A particle in a wavy disc with the harmonics 1, 3 and 4

A hard wall follows (ρ cos t, ρ sin t), with ρ = 1 + 0.15 cos t + 0.15 cos 3t + 0.05 cos 4t. Bound the lowest eigenvalue λ of the continuum −∇² inside.

Bounds, including those on the sums u and v, are rounded outwards (lower ones down, upper ones up). Percentages come from the printed bounds.

The area is 1.02375π, so Faber–Krahn gives λ ≥ 5.649. In polar coordinates, these two sums solve −∇²ψ = k²ψ exactly, for k = 2.38 and 2.57:

u = J₀(2.38r) + 0.38 J₁(2.38r) cos θ − 0.05 J₂(2.38r) cos 2θ + 0.95 J₃(2.38r) cos 3θ + 0.5 J₄(2.38r) cos 4θ
v = J₀(2.57r) + 0.3 J₁(2.57r) cos θ − 0.03 J₂(2.57r) cos 2θ + 0.79 J₃(2.57r) cos 3θ + 0.18 J₄(2.57r) cos 4θ

Along the part of the wall that symmetry doesn't repeat, with each term rounded to three decimals and left out if that gives zero:

t | r | u on the wall | v on the wall
0° | 1.350 | −0.324 + 0.097 − 0.024 + 0.328 + 0.081 = 0.158 | −0.376 + 0.045 − 0.014 + 0.302 + 0.036 = −0.007
15° | 1.276 | −0.272 + 0.119 − 0.021 + 0.212 + 0.034 = 0.072 | −0.340 + 0.066 − 0.012 + 0.199 + 0.015 = −0.072
30° | 1.105 | −0.111 + 0.152 − 0.012 − 0.022 = 0.007 | −0.201 + 0.103 − 0.007 − 0.010 = −0.115
45° | 0.950 | 0.077 + 0.147 − 0.116 − 0.026 = 0.082 | −0.019 + 0.108 − 0.115 − 0.012 = −0.038
60° | 0.900 | 0.143 + 0.107 + 0.010 − 0.145 − 0.011 = 0.104 | 0.049 + 0.081 + 0.006 − 0.144 − 0.005 = −0.013
75° | 0.958 | 0.067 + 0.053 + 0.018 − 0.118 + 0.013 = 0.033 | −0.029 + 0.039 + 0.011 − 0.117 + 0.006 = −0.090
90° | 1.050 | −0.048 + 0.022 + 0.037 = 0.011 | −0.142 + 0.014 + 0.017 = −0.111
105° | 1.092 | −0.097 − 0.046 + 0.020 + 0.158 + 0.021 = 0.056 | −0.188 − 0.032 + 0.012 + 0.153 + 0.010 = −0.045
120° | 1.050 | −0.048 − 0.094 + 0.011 + 0.206 − 0.018 = 0.057 | −0.142 − 0.066 + 0.007 + 0.200 − 0.009 = −0.010
135° | 0.950 | 0.077 − 0.147 + 0.116 − 0.026 = 0.020 | −0.019 − 0.108 + 0.115 − 0.012 = −0.024
150° | 0.845 | 0.217 − 0.190 − 0.009 − 0.009 = 0.009 | 0.126 − 0.145 − 0.006 − 0.004 = −0.029
165° | 0.774 | 0.315 − 0.214 − 0.014 − 0.070 + 0.006 = 0.023 | 0.230 − 0.167 − 0.009 − 0.071 + 0.003 = −0.014
180° | 0.750 | 0.349 − 0.221 − 0.015 − 0.092 + 0.011 = 0.032 | 0.266 − 0.174 − 0.010 − 0.093 + 0.005 = −0.006

A fine grid with a bound on the second derivative proves u ≥ 0.0065 and v ≤ −0.0058 on the whole wall. As v(0) = 1, a nodal domain of v lies inside, so λ ≤ 2.57² = 6.6049. If u were negative somewhere inside, that nodal domain would have the level 2.38², and so by Faber–Krahn an area of at least 1.020π. For r ≤ 0.1, |Jₘ(x)| ≤ (x/2)ᵐ/m! gives u ≥ J₀(0.238) − 0.046 > 0. The remaining area 1.01375π is too small. So u is positive, and by Barta λ ≥ 2.38² = 5.6644. Linear programs for the coefficients, which must leave a margin for the gaps in the grid, give:

highest order | lower | upper | gap/upper | time
0 | 3.1 | 10.3 | 70% | 0.1 s
1 | 4.26 | 8.02 | 47% | 0.2 s
2 | 4.26 | 8.02 | 47% | 0.4 s
4 | 5.72 | 6.53 | 12% | 0.5 s
7 | 5.95 | 6.29 | 5.4% | 0.7 s
11 | 6.05 | 6.18 | 2.1% | 1.1 s
17 | 6.100 | 6.138 | 0.62% | 1.7 s

The best lower bound, 6.100, beats Faber–Krahn by 8.0%.